An angle-dependent inverse-square term in two dimensions

(a) In polar coordinates in two dimensions, let K = −∇² + 16r² + V(θ)/r² with V = 2 + cos θ + (1/20) cos 2θ (ħ²/2m = 1). Decide whether K is bounded below, and if so enclose its lowest energy E₀.
(b) As in (a), with V = 2 + cos θ + (1/2) cos 2θ.
(c) As in (a), with V = 2 + cos θ + cos 2θ.

Bounds are rounded outwards (lower ones down, upper ones up). Gaps and percentages come from the rounded numbers as printed.

(a) Let Λ be the lowest level of the angular operator H = −d²/dθ² + V. The radial problem has Λ/r², so by Hardy's inequality K is bounded below if Λ > 0, and not if Λ < 0. The ground state of H has no node, so work among states even in θ. With c = cos θ ∈ [−1, 1], V = c²/10 + c + 39/20.

For real W(θ), integrating ‖ψ′ + Wψ‖² by parts gives H = A†A + U, with A = d/dθ + W and U = V + W′ − W². As A†A ≥ 0, Λ ≥ inf U, and a number lies under U if the difference can be written with no negative term. With W = (bc + a) sin θ, U = b²c⁴ + 2abc³ + (a² − b² + 2b + 1/10)c² + (−2ab + a + 1)c − a² − b + 39/20, and inf U is largest near a = −0.708 and b = −0.158. For W = (−3c/20 − 7/10) sin θ,
  W′ = −3c²/10 − 7c/10 + 3/20 and W² = −9c⁴/400 − 21c³/100 − 187c²/400 + 21c/100 + 49/100
  U = 9c⁴/400 + 21c³/100 + 107c²/400 + 9c/100 + 161/100
  U − 8/5 = (c + 1)[(4/25)(c + 1/4)² + c²(9c/400 + 11/400)] ≥ 0
so Λ ≥ 8/5 = 1.6.

Take ψ = 1 − 4c/5 + c²/5, so that ψ′ = (4/5 − 2c/5) sin θ. Averaging over the normalized measure, ⟨cⁿ⁺²⟩/⟨cⁿ⟩ = (n + 1)/(n + 2) and odd moments vanish, so ⟨c²⟩ = 1/2, ⟨c⁴⟩ = 3/8 and ⟨c⁶⟩ = 5/16. Then
  norm = ⟨c⁴/25 − 8c³/25 + 26c²/25 − 8c/5 + 1⟩ = 3/200 + 13/25 + 1 = 307/200
  kinetic = ⟨−4c⁴/25 + 16c³/25 − 12c²/25 − 16c/25 + 16/25⟩ = −3/50 − 6/25 + 16/25 = 17/50
  potential = ⟨c⁶/250 + c⁵/125 − 69c⁴/500 + 32c³/125 + 66c²/125 − 53c/25 + 39/20⟩ = 1/800 − 207/4000 + 33/125 + 39/20 = 4327/2000
and Λ ≤ (17/50 + 4327/2000)/(307/200) = 5007/3070 < 1.6310.

So K is bounded below. Its Friedrichs extension has E₀ = 8(1 + √Λ), which increases with Λ: E₀ ≥ 8(1 + √(8/5)) = 8 + 16√10/5 > 18.1192 and E₀ ≤ 8(1 + √(5007/3070)) < 18.2167.

So 18.1192 ≤ E₀ ≤ 18.2167, a gap of 0.54% of E₀ itself. Numerically (uncertified) E₀ ≈ 18.21423. On the same scale the lower bound misses it by 0.52%, and the upper by 0.014%.

(b) With c = cos θ ∈ [−1, 1], V = c² + c + 3/2.

With W = (bc + a) sin θ, U = b²c⁴ + 2abc³ + (a² − b² + 2b + 1)c² + (−2ab + a + 1)c − a² − b + 3/2, and inf U is largest near a = −0.539 and b = −0.415. For W = (−2c/5 − 13/25) sin θ,
  W′ = −4c²/5 − 13c/25 + 2/5 and W² = −4c⁴/25 − 52c³/125 − 69c²/625 + 52c/125 + 169/625
  U = 4c⁴/25 + 52c³/125 + 194c²/625 + 8c/125 + 2037/1250
  U − 81/50 = (c + 1)[(289/3750)(c + 6/17)² + c²(4c/25 + 671/3750)] ≥ 0
so Λ ≥ 81/50 = 1.62.

Take ψ = 1 − 2c/3, so that ψ′ = (2/3) sin θ. Averaging over the normalized measure, ⟨cⁿ⁺²⟩/⟨cⁿ⟩ = (n + 1)/(n + 2) and odd moments vanish, so ⟨c²⟩ = 1/2 and ⟨c⁴⟩ = 3/8. Then
  norm = ⟨4c²/9 − 4c/3 + 1⟩ = 2/9 + 1 = 11/9
  kinetic = ⟨−4c²/9 + 4/9⟩ = −2/9 + 4/9 = 2/9
  potential = ⟨4c⁴/9 − 8c³/9 + c²/3 − c + 3/2⟩ = 1/6 + 1/6 + 3/2 = 11/6
and Λ ≤ (2/9 + 11/6)/(11/9) = 37/22 < 1.682.

So K is bounded below. Its Friedrichs extension has E₀ = 8(1 + √Λ), which increases with Λ: E₀ ≥ 8(1 + √(81/50)) = 8 + 36√2/5 > 18.182 and E₀ ≤ 8(1 + √(37/22)) = 8 + 4√814/11 < 18.375.

So 18.182 ≤ E₀ ≤ 18.375, a gap of 1.1% of E₀ itself. Numerically (uncertified) E₀ ≈ 18.3585. On the same scale the lower bound misses it by 0.96%, and the upper by 0.090%.

(c) With c = cos θ ∈ [−1, 1], V = 2c² + c + 1.

With W = (bc + a) sin θ, U = b²c⁴ + 2abc³ + (a² − b² + 2b + 2)c² + (−2ab + a + 1)c − a² − b + 1, and inf U is largest near a = −0.437 and b = −0.805. For W = (−4c/5 − 11/25) sin θ,
  W′ = −8c²/5 − 11c/25 + 4/5 and W² = −16c⁴/25 − 88c³/125 + 279c²/625 + 88c/125 + 121/625
  U = 16c⁴/25 + 88c³/125 − 29c²/625 − 18c/125 + 1004/625
  U − 79/50 = (16/25)(c² + 11c/20 − 1/5)² + (2/125)(c − 1/10)² + 2/3125 ≥ 0
so Λ ≥ 79/50 = 1.58.

Take ψ = 1 − 2c/5 − 3c²/10, so that ψ′ = (3c/5 + 2/5) sin θ. Averaging over the normalized measure, ⟨cⁿ⁺²⟩/⟨cⁿ⟩ = (n + 1)/(n + 2) and odd moments vanish, so ⟨c²⟩ = 1/2, ⟨c⁴⟩ = 3/8 and ⟨c⁶⟩ = 5/16. Then
  norm = ⟨9c⁴/100 + 6c³/25 − 11c²/25 − 4c/5 + 1⟩ = 27/800 − 11/50 + 1 = 651/800
  kinetic = ⟨−9c⁴/25 − 12c³/25 + c²/5 + 12c/25 + 4/25⟩ = −27/200 + 1/10 + 4/25 = 1/8
  potential = ⟨9c⁶/50 + 57c⁵/100 − 11c⁴/20 − 9c³/5 + 19c²/25 + c/5 + 1⟩ = 9/160 − 33/160 + 19/50 + 1 = 123/100
and Λ ≤ (1/8 + 123/100)/(651/800) = 1084/651 < 1.666.

So K is bounded below. Its Friedrichs extension has E₀ = 8(1 + √Λ), which increases with Λ: E₀ ≥ 8(1 + √(79/50)) = 8 + 4√158/5 > 18.055 and E₀ ≤ 8(1 + √(1084/651)) < 18.324.

So 18.055 ≤ E₀ ≤ 18.324, a gap of 1.5% of E₀ itself. Numerically (uncertified) E₀ ≈ 18.3043. On the same scale the lower bound misses it by 1.4%, and the upper by 0.11%.